The monomer–dimer gas on a two-dimensional net with coordination 5 and 6

The infinite net has sites A, B and C in each cell (r₁,r₂). The bonds are A–A(0,1), A–B(−1,−1), A–B(−1,1), A–C, A–C(0,−1), B–B(0,1), B–C, C–C(0,1) and their translates, where a bare letter means cell 0. Dimers cover bonds, no two sharing a site, with activity z = 2. Bound the pressure p = lim (ln Z)/N per site.

Bounds are rounded outwards (lower ones down, upper ones up), and the gaps between them come from the printed numbers.

By Heilmann–Lieb the matching polynomial's roots are real, with squares x ≤ 4(6 − 1) = 20. So p is the mean of g(x) = ½ ln(1 + 2x), whose derivatives alternate in sign. By Godsil, ⟨xᵏ⟩ counts closed walks of length 2k on the tree of self-avoiding paths.

From A, the paths of 1, 2, … steps number 6, 26, 104, 412, 1632, and the closed walks of 2, 4, … steps 6, 6² + 2×5 + 4×4 = 62, 6³ + 2×6×26 + 2×5² + 4×4² + 104 = 746, then 9650 and 130258.
From B, the paths of 1, 2, … steps number 5, 22, 98, 384, 1508, and the closed walks of 2, 4, … steps 5, 5² + 2×5 + 3×4 = 47, 5³ + 2×5×22 + 2×5² + 3×4² + 98 = 541, then 6859 and 91813.
From C, the paths of 1, 2, … steps number 5, 22, 92, 378, 1502, and the closed walks of 2, 4, … steps 5, 5² + 2×5 + 3×4 = 47, 5³ + 2×5×22 + 2×5² + 3×4² + 92 = 535, then 6687 and 88315.
With two rings of 3 bonds per cell, the mean first departs from that on the tree of all non-reversing paths at k = 3: 1834/3 − 6×2/3 = 1822/3.

For k = 0, 1, …, the moments mₖ = ⟨xᵏ⟩ begin 1, 16/3, 52, 1822/3, 7732, 103462, 1429626, 60601774/3. The means of (20 − x)xᵏ begin 44/3, 164/3, 1298/3, 13244/3, 51178, 639614.

A Gauss, Radau or Lobatto rule replaces the spectrum by a few weighted nodes with the same moments up to order K, fixing none, one or both ends of x's range as nodes. The others are the roots of a polynomial that is orthogonal under the weight which vanishes at those ends. The rule integrates a Hermite interpolant of g, whose remainder has one sign, so rules with a node at 0 give lower bounds and the others upper bounds.
K = 1: Lobatto gives (11/15) g(0) + (4/15) g(20), so p ≥ 0.495.
   Gauss gives g(16/3), so p ≤ 1.229.
K = 2: Radau gives (53/117) g(0) + (64/117) g(39/4), so p ≥ 0.826.
   Radau gives (484/537) g(41/11) + (53/537) g(20) ≈ 0.9620 + 0.1833, so p ≤ 1.146.
K = 3: Lobatto gives 0.3880 g(0) + 0.5715 g(649/82) + 0.04050 g(20) ≈ 0 + 0.8067 + 0.0752, so p ≥ 0.881.
   Gauss, from the roots of 106x² − 1485x + 2408, gives 0.6628 g(1.872) + 0.3372 g(12.14) ≈ 0.516 + 0.545, so p ≤ 1.061.
K = 4: Radau, from the roots of 1204x² − 21726x + 74723, gives 0.2872 g(0) + 0.4812 g(4.624) + 0.2316 g(13.42) ≈ 0 + 0.560 + 0.385, so p ≥ 0.945.
   Radau, from the roots of 2518x² − 30822x + 40601, gives 0.60182 g(1.5014) + 0.3816 g(10.74) + 0.01658 g(20) ≈ 0.4174 + 0.5939 + 0.0308, so p ≤ 1.043.
K = 5: Lobatto, from the roots of 121803x² − 1997216x + 5970899, gives 0.2604 g(0) + 0.4613 g(3.933) + 0.2716 g(12.46) + 0.006661 g(20) ≈ 0 + 0.503 + 0.442 + 0.012, so p ≥ 0.957.
   Gauss, from the roots of 64377x³ − 1421116x² + 7630029x − 5893754, gives 0.4755 g(0.9252) + 0.35326 g(6.9868) + 0.17124 g(14.163) ≈ 0.2490 + 0.4780 + 0.2893, so p ≤ 1.017.

Gaps are relative to the last row's midpoint, p ≈ 0.992, and some odd K are skipped.
K | p ≥ | p ≤ | gap/p
6 | 0.975 | 1.011 | 3.6%
7 | 0.979 | 1.002 | 2.3%
8 | 0.985 | 1.000 | 1.5%
10 | 0.9896 | 0.9952 | 0.56%
12 | 0.9910 | 0.9935 | 0.25%
These rules and 12 exact moments took 3 s. The Mayer series begins 16/3 − 52 + 7288/9 − 15464 ≈ −14701, with growing terms. At K = 8, knowing only x ≤ 40 gives p ≤ 1.001, and having no ceiling p ≤ 1.002, which multiply the gap by 1.1 and 1.1.

The covered share of the sites is ρ = ⟨zx/(1 + zx)⟩. Its derivatives in x alternate too, and the rules without the top node are Padé approximants. These are the first few.
ρ ≤ 16z/(3 + 16z) ≤ 0.9143
ρ ≥ 64z/(12 + 117z) ≥ 0.5203
ρ ≤ (1696z + 7224z²)/(318 + 4455z + 7224z²) ≤ 0.8470
ρ ≥ (19264z + 159792z²)/(3612 + 65178z + 224169z²) ≥ 0.6575
ρ ≤ (1030032z + 12695044z² + 17681262z³)/(193131 + 4263348z + 22890087z² + 17681262z³) ≤ 0.8038
K = 12 gives 0.747 ≤ ρ ≤ 0.759. The Bethe approximation, which ignores rings, gives p ≈ 0.9929, and that is not excluded by the bounds.